Proving Temple's hypothesis for ¹A₁′, ³E′ and ¹E′ in BeH₃⁵⁺ (centred triangle, R = 0.8 bohr)

Two electrons move in the continuum around fixed nuclei: H(1), H(2) and H(3) form an equilateral triangle, at a distance R from Be at its centre, where R = 0.8. In atomic units Ĥ = h₁ + h₂ + 1/r₁₂, with h = −∇²/2 − 4/r_Be − 1/r_H(1) − 1/r_H(2) − 1/r_H(3). Energies omit the nuclear repulsion, 3·4/0.8 + 3·1/1.386 ≈ 17.165. The point group is D3h, with Be at (0, 0, 0), H(1) at (0.80, 0, 0), H(2) at (−0.40, 0.69, 0) and H(3) at (−0.40, −0.69, 0). In each of the sectors ¹A₁′ (totally symmetric), ³E′ (transforming like x) and ¹E′, the levels are E₀ ≤ E₁ ≤ …, with each multiplet counted once. How much repulsion must a bound on E₁ keep for Temple's inequality to bound E₀?

Bounds are rounded outwards (lower ones and ρ down, upper ones up). Gaps and widths come from the printed numbers, and the gaps are rounded up.

For a normalized ψ of K symmetrized correlated Gaussians, λ = ⟨Ĥ⟩ is an upper bound and r = (Ĥ − λ)ψ is the residual. If λ < ρ ≤ E₁, then (Ĥ − E₀)(Ĥ − ρ) ≥ 0, which gives Temple's E₀ ≥ λ − ‖r‖²/(ρ − λ). Even with half its kinetic energy, h is certified to stay above −21. So with T the electrons' kinetic energy and any s > 0, Ĥ + c ≥ (T + s)/2 for c = 42 + s/2. Dividing the product by Ĥ + c discounts the residual's short wavelengths, and gives the weighted bound E₀ ≥ λ − μ(ρ + c)/(ρ − λ) for a certified μ ≥ 2⟨r|(T + s)⁻¹|r⟩. Both norms are rounded up far enough to cover the rounding of λ.

The states of h below −2 are counted by the eigenvalues above 1 of its Birman–Schwinger kernel. Expanding that in 1540 Sturmians, with a bound on the rest, shows that eigenvalue number 15 is at most 0.895, so there are only 14: 4×a₁′ + 3×e′ + 2×a₂″ + e″. Gaussian orbitals |i⟩ approximate those, and 3×e′ + 2×a₂″ + 3×a₁′ + e″ more, marked °, allow for correlation. Bounds on their residuals prove h ≥ Σ eᵢ|i⟩⟨i| − 2(1 − P), where P projects on all 27. These are the main ones used below, with their radius about the centre of charge, their mean inverse distance from each kind of centre (which shows where they sit) and their e:

orbital | √⟨r²⟩ | ⟨1/r_Be⟩ | ⟨1/r_H(1)⟩ | e
1a₁′ | 0.426 | 4.02 | 1.25 | −11.741
1e′ | 0.981 | 1.31 | 1.20 | −5.230
2a₁′ | 1.22 | 1.43 | 0.97 | −4.567
2e′ | 1.6 | 0.77 | 0.80 | −2.801
3a₁′ | 1.7 | 0.72 | 0.69 | −2.592
3e′ | 2.2 | 0.66 | 0.59 | −2.417
4a₁′ | 2.5 | 0.67 | 0.52 | −2.229
4e′° | 1.5 | 1.21 | 1.01 | −0.989
5e′° | 1.8 | 1.08 | 1.09 | −0.783
6a₁′° | 1.8 | 1.26 | 0.85 | −0.650
7a₁′° | 0.72 | 5.00 | 1.23 | 2.278

Without repulsion a configuration has its bare energy, the sum of its e. A state with an electron outside P is only known to lie above −11.741 − 2 = −13.741, a ceiling on every bound from these orbitals. Bazley's projection restores part of the repulsion: by Cauchy–Schwarz, 1/r₁₂ is at least the operator that is (Q r₁₂ Q)⁻¹ on a set Q of configurations and 0 elsewhere, so that replacement lowers every level. A bound is set either by an eigenvalue of the matrix inside Q or by something left outside. Q starts from the lowest two configurations. Each later step adds the lowest one outside if that holds the bound down, and otherwise the one that gains most at that step. The first few give a certificate: with their bare energies D on a diagonal and a rounded matrix M ≥ Q r₁₂ Q, completing squares in D + M⁻¹ − x leaves as many negative ones as there are eigenvalues below x. That is done with the exact M⁻¹ and shown rounded, without terms under 0.0005, and rounding M and x can leave it a little below the table's row for the same configurations. The conclusions use each table's last row, and not these short certificates. Each table also shows how far below λ the two bounds on E₀ fall with that ρ, rounded up.

¹A₁′ has 7·8/2 (a₁′⊗a₁′) + 6·7/2 (e′⊗e′) + 4·5/2 (a₂″⊗a₂″) + 2·3/2 (e″⊗e″) = 62 configurations. With K = 128 (71 s), λ = −21.10755333, ‖r‖² = 1.04, s = 10, c = 47 and μ = 1.80×10⁻⁶.

added to Q | its bare energy | ρ set by | ρ | ρ − λ | Temple gap | weighted gap
nothing |  | 1a₁′ 2a₁′ | −16.308 | 4.79955333 | 0.217 | 0.00001152
(1a₁′)² | −11.741 − 11.741 = −23.482 | 1a₁′ 2a₁′ | −16.308 | 4.79955333 | 0.217 | 0.00001152
1a₁′ 2a₁′ | −11.741 − 4.567 = −16.308 | Q's matrix | −15.401 | 5.70655333 | 0.183 | 0.00000997
1a₁′ 4a₁′ | −11.741 − 2.229 = −13.970 | Q's matrix | −15.364 | 5.74355333 | 0.182 | 0.00000992
1a₁′ 7a₁′° | −11.741 + 2.278 = −9.463 | Q's matrix | −15.323 | 5.78455333 | 0.180 | 0.00000986
1a₁′ 6a₁′° | −11.741 − 0.650 = −12.391 | Q's matrix | −15.274 | 5.83355333 | 0.179 | 0.00000979
(1e′)² | −5.230 − 5.230 = −10.460 | Q's matrix | −15.256 | 5.85155333 | 0.178 | 0.00000977
all 62 |  | Q's matrix | −15.192 | 5.91555333 | 0.176 | 0.00000968

Dropping the repulsion already gives ρ > λ. For the first three, with x = −15.366:

rows of M | rows of M⁻¹, to four decimals | diagonal of D + M⁻¹ − x
0.541  −0.183  −0.065 | 1.9736  0.3340  0.1016 | −6.1424
−0.183  1.183  −0.334 | 0.3340  0.9370  0.1417 | −0.0050
−0.065  −0.334  2.361 | 0.1016  0.1417  0.4464 | 1.8424

The quadratic form is about −6.142(v₁ − 0.054v₂ − 0.017v₃)² + 1.844(v₃ + 0.080v₂)² + 0.0014v₂². Outside Q nothing is below 1a₁′ 3a₁′ at −14.333, so E₁ ≥ −15.366, against the table's −15.364.

³E′ has 7·6 (a₁′⊗e′) + 6·5/2 (e′⊗e′) + 4·2 (a₂″⊗e″) + 2·1/2 (e″⊗e″) = 66 configurations. With K = 128 (73 s), λ = −15.881365, ‖r‖² = 1.08, s = 10, c = 47 and μ = 1.87×10⁻⁵.

added to Q | its bare energy | ρ set by | ρ | ρ − λ | Temple gap | weighted gap
nothing |  | 1a₁′ 2e′ | −14.542 | 1.339365 | 0.807 | 0.000454
1a₁′ 1e′ | −11.741 − 5.230 = −16.971 | 1a₁′ 2e′ | −14.542 | 1.339365 | 0.807 | 0.000454
1a₁′ 2e′ | −11.741 − 2.801 = −14.542 | 1a₁′ 3e′ | −14.158 | 1.723365 | 0.627 | 0.000357
1a₁′ 3e′ | −11.741 − 2.417 = −14.158 | Q's matrix | −13.894 | 1.987365 | 0.544 | 0.000312
1a₁′ 4e′° | −11.741 − 0.989 = −12.730 | Q's matrix | −13.858 | 2.023365 | 0.534 | 0.000307
1a₁′ 5e′° | −11.741 − 0.783 = −12.524 | Q's matrix | −13.851 | 2.030365 | 0.532 | 0.000306
1e′ 3e′ | −5.230 − 2.417 = −7.647 | Q's matrix | −13.849 | 2.032365 | 0.532 | 0.000306
all 66 |  | Q's matrix | −13.841 | 2.040365 | 0.530 | 0.000304

Dropping the repulsion already gives ρ > λ. For the first three, with x = −13.895:

rows of M | rows of M⁻¹, to four decimals | diagonal of D + M⁻¹ − x
1.044  −0.003  −0.252 | 0.9866  −0.0016  0.1192 | −2.0894
−0.003  1.541  0.046 | −0.0016  0.6494  −0.0145 | 0.0024
−0.252  0.046  2.087 | 0.1192  −0.0145  0.4939 | 0.2309

The quadratic form is about −2.089(v₁ + 0.001v₂ − 0.057v₃)² + 0.238(v₃ − 0.061v₂)² + 0.0015v₂². Outside Q nothing is below the ceiling at −13.741, so E₁ ≥ −13.895, against the table's −13.894.

¹E′ has 7·6 (a₁′⊗e′) + 6·7/2 (e′⊗e′) + 4·2 (a₂″⊗e″) + 2·3/2 (e″⊗e″) = 74 configurations. With K = 128 (75 s), λ = −15.688404, ‖r‖² = 1.48, s = 10, c = 47 and μ = 3.48×10⁻⁵.

added to Q | its bare energy | ρ set by | ρ | ρ − λ | Temple gap | weighted gap
nothing |  | 1a₁′ 2e′ | −14.542 | 1.146404 | 1.30 | 0.000986
1a₁′ 1e′ | −11.741 − 5.230 = −16.971 | 1a₁′ 2e′ | −14.542 | 1.146404 | 1.30 | 0.000986
1a₁′ 2e′ | −11.741 − 2.801 = −14.542 | 1a₁′ 3e′ | −14.158 | 1.530404 | 0.968 | 0.000747
1a₁′ 3e′ | −11.741 − 2.417 = −14.158 | Q's matrix | −13.892 | 1.796404 | 0.824 | 0.000642
1a₁′ 4e′° | −11.741 − 0.989 = −12.730 | Q's matrix | −13.855 | 1.833404 | 0.808 | 0.000630
1a₁′ 5e′° | −11.741 − 0.783 = −12.524 | Q's matrix | −13.848 | 1.840404 | 0.805 | 0.000627
(1e′)² | −5.230 − 5.230 = −10.460 | Q's matrix | −13.841 | 1.847404 | 0.802 | 0.000625
all 74 |  | Q's matrix | −13.836 | 1.852404 | 0.799 | 0.000624

Dropping the repulsion already gives ρ > λ. For the first three, with x = −13.893:

rows of M | rows of M⁻¹, to four decimals | diagonal of D + M⁻¹ − x
0.935  −0.003  −0.293 | 1.1192  0.0072  0.1585 | −1.9588
−0.003  1.538  −0.049 | 0.0072  0.6507  0.0164 | 0.0017
−0.293  −0.049  2.071 | 0.1585  0.0164  0.5057 | 0.2407

The quadratic form is about −1.959(v₁ − 0.004v₂ − 0.081v₃)² + 0.254(v₃ + 0.067v₂)² + 0.0006v₂². Outside Q nothing is below the ceiling at −13.741, so E₁ ≥ −13.893, against the table's −13.892.

Below, E₀ is enclosed by λ and the smallest gap. Separate Ritz calculations bound E₁ from above. The width of E₀'s enclosure is given relative to the ionization energy (the ion's ground energy, from a separate trial function, less this level's upper bound: −11.740 + 21.107 = 9.367 for ¹A₁′, −11.740 + 15.881 = 4.141 for ³E′, −11.740 + 15.688 = 3.948 for ¹E′).

sector | leading configurations of E₀ → E₁ (uncertified) | E₀ | width | E₁ | E₁ − E₀
¹A₁′ | (1a₁′)² (98%) → 1a₁′ 2a₁′ (94%) | [−21.10756301, −21.10755333] | 0.00010% | [−15.192, −15.128] | [5.915, 5.980]
³E′ | 1a₁′ 1e′ (99%) → 1a₁′ 2e′ (98%) | [−15.881669, −15.881365] | 0.0073% | [−13.841, −13.804] | [2.040, 2.078]
¹E′ | 1a₁′ 1e′ (97%) → 1a₁′ 2e′ (98%) | [−15.689028, −15.688404] | 0.016% | [−13.836, −13.794] | [1.852, 1.896]

The second Ritz value of ψ's Gaussians, −15.068 in ¹A₁′, −13.564 in ³E′ and −13.563 in ¹E′, is above E₁ and would be a false ρ. The lowest triplet is ³E′, as the same methods give ³A₁′ ≥ −15.399, ³A₂″ ≥ −15.284 and at least −13.741 in every other sector.